Whole electrons as constraints: GeCl as its bond stretches, (5e, 5o)

The bond length is set to r = 2.19, 4.4, 5.5 and 7 Å. At each point H is the Coulomb Hamiltonian of 5 electrons in the 5 active orbitals of a ²B₂ CASSCF/cc-pVDZ solution, with 22 inner orbitals (11 a₁, 1 a₂, 5 b₁, 5 b₂) kept full. This finite model is defined by its integrals in double precision, and its lower bounds say nothing about the continuum.

The active orbitals are rotated to diagonalize their Löwdin population on one side of the bond, A (Cl), assigned to A if that exceeds ½, and made natural within each side. At 7 Å, A has orbital 1 of these (C2v labels):
1 (a₁): Cl 3pσ
2 (a₁): Ge 4sσ
3 (b₂): Ge 4pπ
4 (a₁): Ge 4pσ
5 (b₁): Ge 4pπ

E(r) is H's lowest doublet eigenvalue, in millihartree (mEh) from −2534.879 hartree, and the stretching energy is E(7 Å) − E(2.19 Å). Do the density-matrix lower bounds share out fractions of an electron, and what does it buy to forbid that?

Energy bounds are rounded outwards (lower ones down, upper ones up). The gaps and percentages that follow come from the printed numbers, and are rounded up where marked ≤.

⟨H⟩ is linear in the one- and two-electron density matrices (the moments), so its minimum under conditions that every state obeys is a lower bound, here certified in interval arithmetic. The minimizing moments are called the optimum. With annihilators a, occupations n = a†a and their total N, ⟨B†B⟩ ≥ 0 for any linear combination B of monomials aa (D), a†a† (Q) or a†a (G). For aaa (T1) or a†aa (T2), the three-electron terms cancel in ⟨B†B + BB†⟩ ≥ 0. With S_z = S = 1/2, the sum rules are ⟨X(N↑ − 3)⟩ = ⟨X(N↓ − 2)⟩ = ⟨XS₊⟩ = 0 for X = 1 or a†a.

A count K, meaning a sum of occupations with integer coefficients, has integer eigenvalues, so ⟨(K − j)(K − j − 1)⟩ ≥ 0 for every whole j. This cut is linear in the moments. It says that if ⟨K⟩ has the fractional part f, then K's variance is at least f(1 − f), where G only asks for 0.

Full CI gives a numerically exact trial state Ψ, and a stretching energy of 111.104 mEh. Each lower bound below is followed by its gap to the trial energy, as a share of that. N_A counts the active electrons on A, and is listed by its mean and variance (rounded and uncertified).
r | E ≤ | N_A in Ψ | E ≥ by DQG | its N_A | E ≥ by DQG+T1+T2 | its N_A
2.19 Å | −0.274 | 1.739, 0.210 | −1.191 (0.83%) | 1.734, 0.210 | −0.275 (≤ 0.00091%) | 1.739, 0.210
4.4 Å | 108.358 | 1.023, 0.025 | 106.04 (2.1%) | 1.023, 0.025 | 108.357 (≤ 0.00091%) | 1.023, 0.025
5.5 Å | 110.609 | 1.001, 0.001 | 108.30 (2.1%) | 1.001, 0.001 | 110.608 (≤ 0.00091%) | 1.001, 0.001
7 Å | 110.830 | 1.000, 0.000 | 108.52 (2.1%) | 1.000, 0.000 | 110.829 (≤ 0.00091%) | 1.000, 0.000
At 7 Å neither optimum clearly breaks the cut for N_A, but other counts can still be too sharp.

At 7 Å, Ψ has the leading weights |12110⟩ 0.983, |10112⟩ 0.017 (digits are occupations), and the mean occupations 1.00, 1.97, 1.00, 1.00, 0.03. The DQG optimum has 1.00, 1.95, 1.00, 1.00, 0.05. A search over coefficients 0 and ±1 now adds, at first one at a time, cuts that are violated by over 0.001 (n with no arrow counts both spins). Each line describes the optimum under the cuts above it, only the first few are shown, and a sum marked ≈ was taken before rounding. From DQG, each line's cut is the best of up to six tried.

From DQG, where E ≥ 108.52:
K = n₂↓ + n₃↑ + n₄↑ + n₅↑ − n₂↑ − n₅↓ has the mean 1.680 and the variance 0.177, below 0.680×0.320 = 0.218 (in Ψ, 1.667 and 0.222). Imposing ⟨(K − 1)(K − 2)⟩ ≥ 0 gives E ≥ 109.288, with 33% of the gap closed.
K = n₂↓ + n₃ + n₅ − n₁ − n₄ has the mean 0.0216 and the variance 0.0191, below 0.0216×0.9784 = 0.0211 (in Ψ, 0.0169 and 0.0167). Imposing ⟨K(K − 1)⟩ ≥ 0 gains next to nothing.

At 4.4 Å, the orbitals are 1 [Cl 3pσ, a₁], 2 [Ge 4sσ, a₁], 3 [Ge 4pπ, b₂], 4 [Ge 4pσ, a₁] and 5 [Ge 4pπ, b₁], with the first on A. Ψ has the leading weights |12110⟩ 0.958, |22100⟩ 0.024, |10112⟩ 0.016, |02120⟩ 0.0013, and the mean occupations 1.02, 1.97, 1.00, 0.98, 0.03. The DQG optimum has 1.02, 1.95, 1.00, 0.98, 0.05.

From DQG, where E ≥ 106.04:
K = n₁↓ + n₂↓ − n₂↑ has the mean 0.686 + 0.977 − 0.978 ≈ 0.685 and, from its terms' variances and covariances, the variance 0.215 + 0.023 + 0.022 + 2(0.002 − 0.013 − 0.021) ≈ 0.195, below 0.685×0.315 = 0.216 (in Ψ, 0.672 and 0.221). Imposing ⟨K(K − 1)⟩ ≥ 0 gives E ≥ 106.679, with 28% of the gap closed.
K = n₁ + n₂ + n₄ + n₅↓ − n₃ has the mean 2.9779 and the variance 0.0160, below 0.9779×0.0221 = 0.0216 (in Ψ, 2.9829 and 0.0168). Imposing ⟨(K − 2)(K − 3)⟩ ≥ 0 gains next to nothing.

The lower bounds after up to 35 such cuts each (at most 12 a round), with the share of each gap that the cut for N_A alone closes, and that all of them close (– if the search found none violated by over 0.001 at the start, or there was no gap):
r | DQG and cuts | N_A alone | all cuts | DQG+T1+T2 and cuts | N_A alone | all cuts
2.19 Å | −1.148 (0.79%) | – | 4.7% | −0.275 (≤ 0.00091%) | – | –
4.4 Å | 106.680 (1.5%) | – | 28% | 108.357 (≤ 0.00091%) | – | –
5.5 Å | 109.081 (1.4%) | – | 34% | 110.608 (≤ 0.00091%) | – | –
7 Å | 109.291 (1.4%) | – | 33% | 110.829 (≤ 0.00091%) | – | –

At 7 Å, DQG with cuts (6.2 s, the whole search included) is still looser than DQG+T1+T2 without (0.8 s). In this orbital space the stretching energy is at least 108.52 − (−0.274) = 108.794 mEh by DQG, and at least 110.829 − (−0.274) = 111.103 by DQG+T1+T2.